Bounds on the magnetization curve of the spin-1/2 Heisenberg antiferromagnet on a bond-depleted simple cubic lattice, J = (1, 1/3, 1/2, 1/2)

Spins 1/2 sit on an infinite simple cubic lattice with 2/9 of its bonds removed. Its 3D cell has six sites (A1, A2, B, C1, C2, D), and B(−1,0,0) is B shifted by (−1,0,0) cells. Each cell's 14 bonds form four symmetry classes:
class 1, J₁ = 1: A1–B, A1–B(−1,0,0), A2–B(0,0,1), A2–B(−1,0,1) (making one-dimensional strands)
class 2, J₂ = 1/3: A1–C2, A1–C2(−1,0,0), A2–C1, A2–C1(1,0,0) (making chains)
class 3, J₃ = 1/2: A1–C1, A1–C1(0,1,0), A2–C2, A2–C2(0,−1,0) (making chains)
class 4, J₄ = 1/2: B–D, B–D(0,−1,0) (making chains)
H = Σ J Sᵢ·Sⱼ − h Σ Sᶻᵢ counts each bond once, with ħ = 1. Bound the ground-state energy per site e at every h ≥ 0, and the field h* at which all spins become polarized.

Decimal bounds and ranges are rounded outwards (lower ends down, upper ends up). Gaps and the trial energy's size come from the rounded bounds.

Let c₁, c₂, c₃, c₄ be the mean of ⟨S·S⟩ over each class, and m that of ⟨Sᶻ⟩, which by site letter is m = (1/3)m(A) + (1/6)m(B) + (1/3)m(C) + (1/6)m(D). Then e = (2/3)c₁ + (2/9)c₂ + (1/3)c₃ + (1/6)c₄ − hm. A piece with total spin T has Tᶻ ≤ T, so any rising line under its levels, plotted against T, is an operator inequality in Tᶻ. Averaged over the piece's symmetry copies, it holds for these means in any state. S₁, S₂, … are a piece's spins as listed, and a sum of spins shares its letter with its quantum number.

The bond A1–B has levels −3/4, 1/4 at T = 0, 1, so c₁ ≥ max[−3/4, m(A) + m(B) − 3/4].
The bond A1–C2 likewise gives c₂ ≥ max[−3/4, m(A) + m(C) − 3/4].
The bond A1–C1 likewise gives c₃ ≥ max[−3/4, m(A) + m(C) − 3/4].
The bond B–D likewise gives c₄ ≥ max[−3/4, m(B) + m(D) − 3/4].
(a) On the four-arm star {B, A1, A1(1,0,0), A2(0,0,−1), A2(1,0,−1)}, K = S₂+S₃+S₄+S₅ and T = S₁+K give S₁·K = (1/2)T(T+1) − (1/2)K(K+1) − 3/8. Its lowest level for each T is −1, −3/2, 1 at T = 1/2, 3/2, 5/2, and Tᶻ averages to 4m(A) + m(B). So
  4c₁ ≥ max[−3/2, 10m(A) + (5/2)m(B) − 21/4].
(b) The four-arm star {A1, C1, C2, C1(0,1,0), C2(−1,0,0)} has the levels of (a), and Tᶻ averages to m(A) + 4m(C). So
  2c₂ + 2c₃ ≥ max[−3/2, (5/2)m(A) + 10m(C) − 21/4].
(c) On the three-arm star {B, A1, D, D(0,−1,0)}, K = S₂+S₃+S₄ and T = S₁+K give S₁·K = (1/2)T(T+1) − (1/2)K(K+1) − 3/8. Its lowest level for each T is −3/4, −5/4, 3/4 at T = 0, 1, 2, and Tᶻ averages to m(A) + m(B) + 2m(D). So
  c₁ + 2c₄ ≥ max[−5/4, 2m(A) + 2m(B) + 4m(D) − 13/4].
(d) On the square {A1, A2(0,0,−1), B, B(−1,0,0)} (opposite corners first), K = S₁+S₂, L = S₃+S₄ and T = K+L give K·L = (1/2)T(T+1) − (1/2)L(L+1) − (1/2)K(K+1). Its lowest level for each T is −2, −1, 1 at T = 0, 1, 2, and Tᶻ averages to 2m(A) + 2m(B). So
  4c₁ ≥ max[−2, 2m(A) + 2m(B) − 2, 4m(A) + 4m(B) − 3].

Minimizing e under these, with c₁ ≤ 1/4, c₂ ≤ 1/4, c₃ ≤ 1/4, c₄ ≤ 1/4, |m(A)| ≤ 1/2, |m(B)| ≤ 1/2, |m(C)| ≤ 1/2 and |m(D)| ≤ 1/2, gives a broken line:
h | optimal c₁, c₂, c₃, c₄ | optimal m(A), m(B), m(C), m(D) | e ≥
0 to 1/3 | −3/8, 0, −3/4, −7/16 | 5/16, −1/16, −5/16, 3/8 | −55/96 − (5/96)h
1/3 to 1 | −3/8, −3/8, −3/8, −7/16 | 5/16, −1/16, 1/16, 3/8 | −17/32 − (17/96)h
1 to 19/9 | −3/8, −3/8, −3/8, 0 | 0, 1/4, 3/8, 1/2 | −11/24 − (1/4)h
19/9 to 91/33 | −3/8, −9/64, −9/64, −3/16 | 3/16, 1/16, 27/64, 1/2 | −23/64 − (19/64)h
91/33 to 25/9 | −1/4, −1/16, −1/16, 0 | 1/4, 1/4, 7/16, 1/2 | −29/144 − (17/48)h
25/9 to 11/3 | −1/4, 1/8, 1/8, 0 | 2/5, 1/10, 19/40, 1/2 | −7/72 − (47/120)h
11/3 to 149/36 | −1/4, 9/40, 3/20, 0 | 2/5, 1/10, 1/2, 1/2 | −1/15 − (2/5)h
above 149/36 | 1/4, 1/4, 1/4, 1/4 | 1/2, 1/2, 1/2, 1/2 | 25/72 − (1/2)h
As e is concave in h, and its slope is at least −1/2, only the corners need proof, each by a positive combination of the inequalities. For example:
  h = 0: e = (1/9)c₃ + (7/12)c₁ + (2/9)(c₂ + c₃) + (1/12)(c₁ + 2c₄) ≥ −1/12 − 7/32 − 1/6 − 5/48 = −55/96
  h = 91/33: e = (13/99)(−m(D)) + (10/99)(c₂ − m(A) − m(C)) + (7/33)(c₃ − m(A) − m(C)) + (1/198)(c₄ − m(B) − m(D)) + (1/33)(4c₂ + 4c₃ − 5m(A) − 20m(C)) + (8/99)(c₁ + 2c₄ − 2m(A) − 2m(B) − 4m(D)) + (29/99)(2c₁ − m(A) − m(B)) ≥ −13/198 − 5/66 − 7/44 − 1/264 − 7/22 − 26/99 − 29/99 = −311/264
  h = 149/36: e = (17/108)(−m(C)) + (77/216)(−m(D)) + (137/324)(c₁ − m(A) − m(B)) + (1/9)(c₃ − m(A) − m(C)) + (13/648)(8c₁ − 20m(A) − 5m(B)) + (1/18)(4c₂ + 4c₃ − 5m(A) − 20m(C)) + (1/12)(c₁ + 2c₄ − 2m(A) − 2m(B) − 4m(D)) ≥ −17/216 − 77/432 − 137/432 − 1/12 − 91/432 − 7/12 − 13/48 = −31/18

Trial states give upper bounds. In the cone state the spins have azimuth 0° at A1, 0° at A2, 180° at B, 180° at C1, 180° at C2, 0° at D in every cell, and one polar angle θ. So e ≤ −(25/72) sin²θ + (25/72) cos²θ − (1/2)h cos θ, which is least at cos θ = (9/25)h, up to 1.
State 1 has A1, A2 and D down and the rest up: c₁ = −1/4, c₂ = −1/4, c₃ = −1/4, c₄ = −1/4 and m = 0, so e ≤ −25/72.
State 2 has B down and the rest up: c₁ = −1/4, c₂ = 1/4, c₃ = 1/4, c₄ = −1/4 and m = 1/3, so e ≤ −5/72 − (1/3)h.
State 3 has all spins up: c₁ = 1/4, c₂ = 1/4, c₃ = 1/4, c₄ = 1/4 and m = 1/2, so e ≤ 25/72 − (1/2)h.

The pieces are added one at a time below. Gaps are relative to 0.347, the size of the trial energy at h = 0. The last column is what the inequalities allow once e is at most the trial energy, before that is rounded.
h | e ≥ from bonds | with (a) | with (b) | with (c) | with (d) | e ≤ | gap | m over its saturated value
0 | −1.042 | −0.792 | −0.625 | −0.573 | −0.573 | −0.347 (state 1) | 65% | ≤ 0.61
1 | −1.042 | −0.792 | −0.709 | −0.709 | −0.709 | −0.437 (cone) | 78% | ≤ 0.82
2 | −1.209 | −1.000 | −0.980 | −0.980 | −0.959 | −0.736 (state 2) | 64% | 0.17 to 0.93
3 | −1.487 | −1.348 | −1.334 | −1.303 | −1.273 | −1.152 (state 3) | 35% | 0.44 to 1.00
4 | −1.820 | −1.723 | −1.702 | −1.671 | −1.667 | −1.652 (state 3) | 4.3% | 0.76 to 1.00

Above h = 149/36 the lower bound equals the polarized state's energy, so h* ≤ 149/36. The cone is lower than that state up to h = 25/9. Small tilts εu, with u = −4, −4, 7, 1, 1, −1 on A1, A2, B, C1, C2, D, do better. As Σ(uᵢ − uⱼ)² is 484, 100, 100 and 128 by class, they change a cell's energy by ε²/2 times hΣSᵢuᵢ² − ΣJSᵢSⱼ(uᵢ − uⱼ)² = 42h − 947/6, which is negative for h < 947/252. So 3.757 ≤ h* ≤ 4.139.